Envelope bounds from Coulomb and oscillator tangents

A particle in three dimensions has H = −∇² + V with V = −1/(2(r + 4)) + ln(r + 4)/2 + 8 ln(r² + 4) (ħ²/2m = 1). E(n, ℓ) is the level with n radial nodes and angular momentum ℓ. Enclose E(0, 1), E(1, 5) and E(2, 1).

Bounds are rounded outwards (lower ones down, upper ones up). Percentage gaps come from the rounded numbers as printed.

Here V′ = 1/(2(r + 4)) + 16r/(r² + 4) + 1/(2(r + 4)²), and
  (r²V′)′ = 4r/(r + 4)³ + 16r²(r² + 12)/(r² + 4)² + r(r + 8)/(2(r + 4)²) ≥ 0
  (V′/r)′ = −(3r + 4)/(2r²(r + 4)³) − 32r/(r² + 4)² − (r + 2)/(r²(r + 4)²) ≤ 0
So V is convex in −1/r and concave in r². It lies above each tangent A − Z/r, with levels A − Z²/(2n + 2ℓ + 2)², and below each tangent B + ω²r², with levels B + ω(4n + 2ℓ + 3).

E(0, 1). The best Coulomb contact solves r³V′ = 8, near r = 1.29. At r = 4/3, Z = r²V′ = 2813/416 and A = V + rV′ = 8283/1664 + 8 ln(52/9) + ln(16/3)/2, so E ≥ 8283/1664 + 8 ln(52/9) + ln(16/3)/2 − (2813/1664)² > 16.98. For the oscillator r³V′ = 25/2 near 1.47. At r = 3/2, ω² = V′/(2r) = 11941/9075 and B = V − rV′/2 = −36923/12100 + 8 ln(25/4) + ln(11/2)/2, so E ≤ −36923/12100 + 8 ln(25/4) + ln(11/2)/2 + 5√(11941/9075) < 18.20.

E(1, 5). The best Coulomb contact solves r³V′ = 98, near r = 2.96. At r = 3, Z = r²V′ = 21636/637 and A = V + rV′ = 14333/1274 + 8 ln 13 + (1/2) ln 7, so E ≥ 14333/1274 + 8 ln 13 + (1/2) ln 7 − (10818/4459)² > 26.85. For the oscillator r³V′ = 289/2 near 3.44. At r = 7/2, ω² = V′/(2r) = 10301/20475 and B = V − rV′/2 = −72887/11700 + 8 ln(65/4) + ln(15/2)/2, so E ≤ −72887/11700 + 8 ln(65/4) + ln(15/2)/2 + 17√(10301/20475) < 29.15.

E(2, 1). The best Coulomb contact solves r³V′ = 32, near r = 1.98. At r = 2, Z = r²V′ = 295/18 and A = V + rV′ = 73/9 + 8 ln 8 + (1/2) ln 6, so E ≥ 73/9 + 8 ln 8 + (1/2) ln 6 − (295/144)² > 21.44. For the oscillator r³V′ = 169/2 near 2.79. At r = 3, ω² = V′/(2r) = 1202/1911 and B = V − rV′/2 = −7303/1274 + 8 ln 13 + (1/2) ln 7, so E ≤ −7303/1274 + 8 ln 13 + (1/2) ln 7 + 13√(1202/1911) < 26.08.

The bounds, and their gap as a share of the state's kinetic energy, are
level | lower | upper | numerical (uncertified) | kinetic energy (uncertified) | gap
E(0, 1) | 16.98 | 18.20 | 17.994 | 2.73 | 45%
E(1, 5) | 26.85 | 29.15 | 28.340 | 5.74 | 40%
E(2, 1) | 21.44 | 26.08 | 25.021 | 4.81 | 96%